A Landau-level droplet of eight spin-polarized fermions at L = 54 with V₁ repulsion: bounds from smaller clusters

Eight spin-polarized fermions in the plane are restricted to one Landau level, with orbitals of angular momentum 0, 1, 2, … and total angular momentum L = 54, which leaves 1,297 states. A pair of relative angular momentum m (odd) has the energy V_m = 1 at m = 1 and 0 beyond. Bound the least interaction energy E.

Bounds are rounded outwards (lower ones down, upper ones up). Gaps come from the printed numbers.

The energy is Σ V_m n_m, where n_m ≥ 0 is the mean number of pairs with that m, so conditions on the n_m bound it from below. The m of the 28 pairs sum to 8/2 times the part of L that isn't in the centre of mass, so Σ m n_m ≤ 8·54/2 = 216, a mean m ≤ 54/7. That allows n₃ = 28, so it gives only E ≥ 0.

The guiding-centre structure factor at wave number √x is a mean square. Averaged over directions, that says S(x) = 4 exp(x/2) + Σ n_m L_m(x) ≥ 0, with Laguerre's L_m. With the first term rounded up, that optimum has S(1) ≈ 6.6 + 28·(−0.667) ≈ −12.1. Imposing it at 19 points up to x = 5 moves the optimum to n₃ ≈ 12.63, n₅ ≈ 2.91, n₉ ≈ 3.15, n₁₁ ≈ 5.20 and n₁₉ ≈ 4.11, and gains nothing.

Clusters give another bound. Let e_k(M) be the least energy of k particles with angular momentum M. Any k of the eight have the same energy per pair as the whole, and a mean internal M ≤ 54(k − 1)/7, so the lower convex hull of e_k over all M ≤ 54 bounds that energy. Only M near the mean are listed, but the hull also takes in the others, bounded by diagonalization or by the hull for k − 1.
k = 3, mean M ≤ 108/7: the bound on e₃(9) is already 0, so there is no gain.
k = 4, mean M ≤ 162/7: the bound on e₄(18) is already 0, so there is no gain.
k = 5, mean M ≤ 216/7: the bound on e₅(30) is already 0, so there is no gain.
k = 6, mean M ≤ 270/7: for M = 34 to 43, e₆ ≥ 1.2347, 0.8329, 0.8329, 0.8329, 0.8329, 0.4146, 0.4146, 0.4129, 0.4129, 0.4129. The hull rests on M = 35 and 39, so E ≥ (28/15)·[(3/28)·0.8329 + (25/28)·0.4146] ≥ 0.85.

From above, the best single configuration, in the orbitals 0, 1, 6, 7, 8, 9, 11, 12, has n₁, n₃, …, n₁₅ ≈ 4.49, 5.41, 4.60, 3.45, 2.25, 1.52, 1.59, 1.58 and, from all its unrounded n_m, E ≤ 4.50. Diagonalization gives 2.80, 7.29, 4.30, 2.48, 2.41, 2.45, 2.04, 1.49 and E ≤ 2.80.
bound | largest matrix | E ≥ | gap/2.80 | time
pairs | 1 | 0.00 | 100% | –
pairs and S(x) | 1 | 0.00 | 100% | 0.2 s
k = 3 | 33 | 0.00 | 100% | 20 ms
k = 4 | 136 | 0.00 | 100% | 30 ms
k = 5 | 377 | 0.00 | 100% | 90 ms
k = 6 | 1206 | 0.85 | 70% | 2 s

For L = 51 to 56, the best of these methods, rerun at each L, put E in [1.27, 3.39], [1.13, 2.88], [0.99, 2.88], [0.85, 2.80], [0.73, 2.80], [0.64, 2.26].